Order of two Bloch levels at X in a tetragonal lattice with space group P4₃

A particle in the infinite continuum has H = −∇² + V, with

V = 0.2 C₁ + 0.3 C₂ − 0.3 C₃
C₁ = cos x + cos y
C₂ = sin x sin z + sin y cos z
C₃ = cos x sin 2z − cos y sin 2z

The coordinates are the phases bᵢ·r of the cell's reciprocal basis, so ∇² = ∂x² + ∂y² + 0.25∂z², with energies in units of ħ²b₁²/2m. Reciprocal vectors G = (h, j, l) have integer entries, and |G|² = h² + j² + 0.25l².

At Bloch vector k = (1/2, 0, 0), sector A is odd under (x, y, z) → (−x, −y, z + π). Sector B is even under (−x, −y, z + π). Bound their lowest levels, E_A and E_B, and Δ = E_B − E_A.

Bounds are rounded outwards (lower ones down, upper ones up), and each term in a sum's upper bound is rounded up. Percentages, and bounds on Δ for this V, come from the printed numbers.

Term by term V ≥ −(0.2×2 + 0.3×2 + 0.3×2) = −1.6, and subdividing the cell proves V ≥ v = −0.782.

Sector A has symmetrized waves of kinetic energy 0.25, 0.5, 0.5, …, of which twelve are needed.

function | kinetic energy t | mean square
f₁ = sin(x/2) | 0.25 | 1/2
f₂ = cos(x/2) sin z | 0.5 | 1/4
f₃ = sin(x/2 + y) | 1.25 | 1/2
f₄ = sin(x/2) sin 2z | 1.25 | 1/4
f₅ = sin(x/2 − y) | 1.25 | 1/2
f₆ = cos(x/2 + y) cos z | 1.5 | 1/4
f₇ = cos(x/2 − y) cos z | 1.5 | 1/4
f₈ = sin(3x/2) | 2.25 | 1/2
f₉ = sin(x/2 + y) sin 2z | 2.25 | 1/4
f₁₀ = sin(x/2 − y) sin 2z | 2.25 | 1/4
f₁₁ = cos(3x/2) sin z | 2.5 | 1/4
f₁₂ = sin(3x/2) sin 2z | 3.25 | 1/4

C₁f₁ = −(1/2) f₁ + (1/2) f₃ + (1/2) f₅ + (1/2) f₈
C₂f₁ = (1/2) f₂ − (1/2) f₆ + (1/2) f₇ − (1/2) f₁₁
C₃f₁ = −(1/2) f₄ − (1/2) f₉ − (1/2) f₁₀ + (1/2) f₁₂
Vf₁ = −0.1 f₁ + 0.15 f₂ + 0.1 f₃ + 0.15 f₄ + 0.1 f₅ − 0.15 f₆ + 0.15 f₇ + 0.1 f₈ + 0.15 f₉ + 0.15 f₁₀ − 0.15 f₁₁ − 0.15 f₁₂

So f₁ has energy θ = 0.25 − 0.1 = 0.15, and squared couplings (after normalization) w₂ = 0.15²/2 = 0.01125, w₃ = 0.1² = 0.01, w₄ = 0.15²/2 = 0.01125, w₅ = 0.1² = 0.01, w₆ = 0.15²/2 = 0.01125, w₇ = 0.15²/2 = 0.01125, w₈ = 0.1² = 0.01, w₉ = 0.15²/2 = 0.01125, w₁₀ = 0.15²/2 = 0.01125, w₁₁ = 0.15²/2 = 0.01125 and w₁₂ = 0.15²/2 = 0.01125. Orthogonal to f₁, H ≥ t + v ≥ 0.5 − 0.782 = −0.282. By the Schur complement, any E below −0.282 with Σ w/(t + v − E) ≤ θ − E is a lower bound. At E = −0.32 the sum is 0.01125/0.038 + 0.03125/0.788 + 0.0225/1.038 + 0.0325/1.788 + 0.01125/2.038 + 0.01125/2.788 ≤ 0.297 + 0.040 + 0.022 + 0.019 + 0.006 + 0.005 = 0.389, and θ − E = 0.47, so E_A ≥ −0.32. Temple's inequality gives nothing from f₁, since −0.282, the bound on the sector's second level, doesn't exceed θ. V averages 0.1 in f₂, so f₁ + u f₂ has energy (0.15 + 0.15 u + 0.3 u²)/(1 + 0.5 u²), and u = −0.32 gives E_A ≤ 0.13.

Sector B starts at t = 0.25, 0.5, 0.5, …, of which twelve are needed.

function | t | mean square
g₁ = cos(x/2) | 0.25 | 1/2
g₂ = sin(x/2) sin z | 0.5 | 1/4
g₃ = cos(x/2 + y) | 1.25 | 1/2
g₄ = cos(x/2) sin 2z | 1.25 | 1/4
g₅ = cos(x/2 − y) | 1.25 | 1/2
g₆ = sin(x/2 + y) cos z | 1.5 | 1/4
g₇ = sin(x/2 − y) cos z | 1.5 | 1/4
g₈ = cos(3x/2) | 2.25 | 1/2
g₉ = cos(x/2 + y) sin 2z | 2.25 | 1/4
g₁₀ = cos(x/2 − y) sin 2z | 2.25 | 1/4
g₁₁ = sin(3x/2) sin z | 2.5 | 1/4
g₁₂ = cos(3x/2) sin 2z | 3.25 | 1/4

C₁g₁ = (1/2) g₁ + (1/2) g₃ + (1/2) g₅ + (1/2) g₈
C₂g₁ = (1/2) g₂ + (1/2) g₆ − (1/2) g₇ + (1/2) g₁₁
C₃g₁ = (1/2) g₄ − (1/2) g₉ − (1/2) g₁₀ + (1/2) g₁₂
Vg₁ = 0.1 g₁ + 0.15 g₂ + 0.1 g₃ − 0.15 g₄ + 0.1 g₅ + 0.15 g₆ − 0.15 g₇ + 0.1 g₈ + 0.15 g₉ + 0.15 g₁₀ + 0.15 g₁₁ − 0.15 g₁₂

Here θ = 0.25 + 0.1 = 0.35, and w₂ = 0.15²/2 = 0.01125, w₃ = 0.1² = 0.01, w₄ = 0.15²/2 = 0.01125, w₅ = 0.1² = 0.01, w₆ = 0.15²/2 = 0.01125, w₇ = 0.15²/2 = 0.01125, w₈ = 0.1² = 0.01, w₉ = 0.15²/2 = 0.01125, w₁₀ = 0.15²/2 = 0.01125, w₁₁ = 0.15²/2 = 0.01125 and w₁₂ = 0.15²/2 = 0.01125. E must stay below 0.5 − 0.782 = −0.282. At E = −0.31 the sum is 0.01125/0.028 + 0.03125/0.778 + 0.0225/1.028 + 0.0325/1.778 + 0.01125/2.028 + 0.01125/2.778 ≤ 0.402 + 0.041 + 0.022 + 0.019 + 0.006 + 0.005 = 0.495, and θ − E = 0.66, so E_B ≥ −0.31. Temple fails, as −0.282 ≤ θ. V averages −0.1 in g₂, so g₁ + u g₂ has energy (0.35 + 0.15 u + 0.2 u²)/(1 + 0.5 u²), and u = −1.1 gives E_B ≤ 0.27.

So far −0.44 ≤ Δ ≤ 0.59, which leaves the order open. Now let P project on a sector's n functions of least kinetic energy, listed above or not. Ritz's upper bound ignores the rest. Schur's lower bound keeps the couplings to them, but lowers V to −0.782 among them. Aronszajn's lowers W = V + 0.782 ≥ 0 to WP(PWP)⁻¹PW, and also bounds the second level, which Temple's inequality needs.

sector | n | Ritz (upper) | Schur | Aronszajn | Temple | (upper − best lower)/splitting | time
A | 1 | 0.15 | −0.32 | −0.30 | no bound | 349% | 4 ms
A | 3 | 0.13 | −0.01 | 0.01 | −0.46 | 93% | 4 ms
A | 7 | 0.101 | 0.035 | 0.042 | −0.195 | 46% | 5 ms
A | 16 | 0.073 | 0.056 | 0.057 | −0.018 | 12% | 5 ms
A | 40 | 0.06132 | 0.06074 | 0.06076 | 0.05473 | 0.43% | 9 ms
A | 95 | 0.060845 | 0.060833 | 0.060833 | 0.060607 | 0.0093% | 24 ms
A | 222 | 0.06083445 | 0.06083443 | 0.06083443 | 0.06083389 | 1.6×10⁻⁵% | 0.1 s
B | 1 | 0.35 | −0.31 | −0.29 | no bound | 496% | 4 ms
B | 3 | 0.26 | 0.12 | 0.14 | no bound | 93% | 4 ms
B | 7 | 0.233 | 0.154 | 0.165 | −1.992 | 53% | 4 ms
B | 16 | 0.199 | 0.186 | 0.187 | −0.080 | 9.3% | 5 ms
B | 40 | 0.1910 | 0.1896 | 0.1896 | 0.1420 | 1.1% | 10 ms
B | 95 | 0.189860 | 0.189846 | 0.189847 | 0.188933 | 0.010% | 25 ms
B | 222 | 0.18984806 | 0.18984803 | 0.18984803 | 0.18984579 | 2.3×10⁻⁵% | 0.1 s

Hence 0.12901358 ≤ Δ ≤ 0.12901363, and A is lower. Among all the levels at this k (uncertified), E_A is band 1 and E_B is band 2.

First-order perturbation theory gives Δ = 0.2. Second order gives 0.15 − 0.01125/0.25 − 0.03125/1 − 0.0225/1.25 − 0.0325/2 − 0.01125/2.25 − 0.01125/3 ≈ 0.031 for A, which is provably too low, by about 23% of |Δ|. For B it gives 0.35 − 0.01125/0.25 − 0.03125/1 − 0.0225/1.25 − 0.0325/2 − 0.01125/2.25 − 0.01125/3 ≈ 0.231, which is provably too high, by about 32% of |Δ|.

With λV in place of V, second order predicts Δ ≈ 0.2 λ.

λ | predicted | certified Δ
−1 | −0.200 | [−0.130, −0.129]
0.25 | 0.0500 | [0.0486, 0.0487]
0.5 | 0.100 | [0.0891, 0.0892]
1 | 0.200 | [0.129, 0.130]
2 | 0.400 | [0.135, 0.136]
4 | 0.800 | [0.125, 0.126]